Relaxation rate of a birth–death process with cooperative self-activation

A count n = 0, 1, 2, … rises by one at rate b(n) = 6 + 12n²/(n² + 36) (inflow + cooperative self-activation) and falls by one at rate d(n) = 2n + 0.1n(n − 1) (decay + pairwise competition). Bound the generator's gap Δ, with no cut-off on n.

Bounds are rounded outwards (lower ones down, upper ones up), and the constant B in Hardy's inequality is rounded up. Percentages come from the printed bounds.

For any observable f, the differences f(n+1) − f(n) decay under a tridiagonal matrix whose row n is −d(n), a(n) = b(n) + d(n+1), −b(n+1). Constants drop out, so its lowest level is Δ. A positive trial vector with successive ratios v(n) gives Chen's Barta-type bound Δ ≥ inf κ(n), κ = a(n) − d(n)/v(n−1) − b(n+1)v(n).
With v = 1, κ = (n⁵ + 12n⁴ + 93n³ + 802n² − 2268n + 11160)/[5(n² + 36)(n² + 2n + 37)], and runs 62/37, 49/37, 1.2, 17/13, 1.57, 117/61, …. Its least value is at n = 2, so Δ ≥ 6/5.

From π(n+1)/π(n) = b(n)/d(n+1), the equilibrium π runs 0.036, 0.107, 0.161, 0.176, 0.160, 0.130, 0.094, 0.062, 0.037, 0.020, 0.010, 0.0045, …, with median 4. Hardy's inequality gives Δ ≥ 1/(4B), where B is the largest product of a tail's probability and the resistance Σ1/(πb) between it and the median. From the unrounded π, the largest on each side are 0.3035 × 1.541 for n ≤ 2 and 0.2310 × 1.351 for n ≥ 6. So Δ ≥ 1/(4 × 0.468) ≥ 0.534.

To force κ ≥ x, take p(n) = b(n+1)v(n) from the pivots p(n) = a(n) − x − b(n)d(n)/p(n−1). Long values of b, d and a are shown to five digits, but used unrounded:
n | b | d | a | p at x = 1.72, rounded down | at 1.73, up
0 | 6 | 0 | 8 | 6.28 | 6.27
1 | 234/37 | 2 | 1947/185 | 6.79 | 6.777
2 | 7.2 | 4.2 | 13.8 | 7.626 | 7.608
3 | 8.4 | 6.6 | 17.6 | 8.61 | 8.583
4 | 126/13 | 9.2 | 282/13 | 9.615 | 9.574
5 | 666/61 | 12 | 1581/61 | 10.57 | 10.51
6 | 12 | 15 | 30.2 | 11.45 | 11.35
7 | 1098/85 | 18.2 | 2934/85 | 12.26 | 12.08
8 | 13.68 | 21.6 | 38.88 | 13.05 | 12.69
9 | 186/13 | 25.2 | 563/13 | 13.95 | 13.17
10 | 252/17 | 29 | 813/17 | 15.28 | 13.46
11 | 2394/157 | 33 | 52.448 | – | 13.34
12 | 15.6 | 37.2 | 57.2 | – | 11.97
13 | 3258/205 | 41.6 | 62.093 | – | 5.13
14 | 468/29 | 46.2 | 1947/29 | – | −79.92
As p(10) ≥ b(11), continue with v = 1. Then κ(11 + j) − 1.72 ≥ (5j⁵ + 292j⁴ + 7177j³ + 92270j² + 598836j + 1503720)/[25(j² + 22j + 157)(j² + 24j + 180)] ≥ 0, so Δ ≥ 1.72. The pivot −79.92 shows that a finite block has a level at or below 1.73, so Δ ≤ 1.73.

The same two tests, with x optimized:
pivots kept | tail v | Δ ≥ | Δ ≤ | width over the best upper bound | seconds
3 | 1 | 1.28 | 4.13 | 165% | 0.2
5 | 1 | 1.37 | 2.74 | 79% | 0.2
8 | 1 | 1.650 | 1.96 | 18% | 0.2
10 | 1 | 1.711 | 1.788 | 4.5% | 0.2
13 | 1 | 1.72644 | 1.7315 | 0.29% | 0.2
15 | 1 | 1.72708 | 1.72762 | 0.031% | 0.2
18 | 1 | 1.72714 | 1.72716 | 0.0012% | 0.2

So 1.72714 ≤ Δ ≤ 1.72716, a width of 0.0012% of the upper bound. Hardy reaches 31% of that bound, and v = 1 reaches 69%. The test function n has ⟨b⟩/Var n ≈ 9.48/5.30, about 1.04 times that bound (uncertified).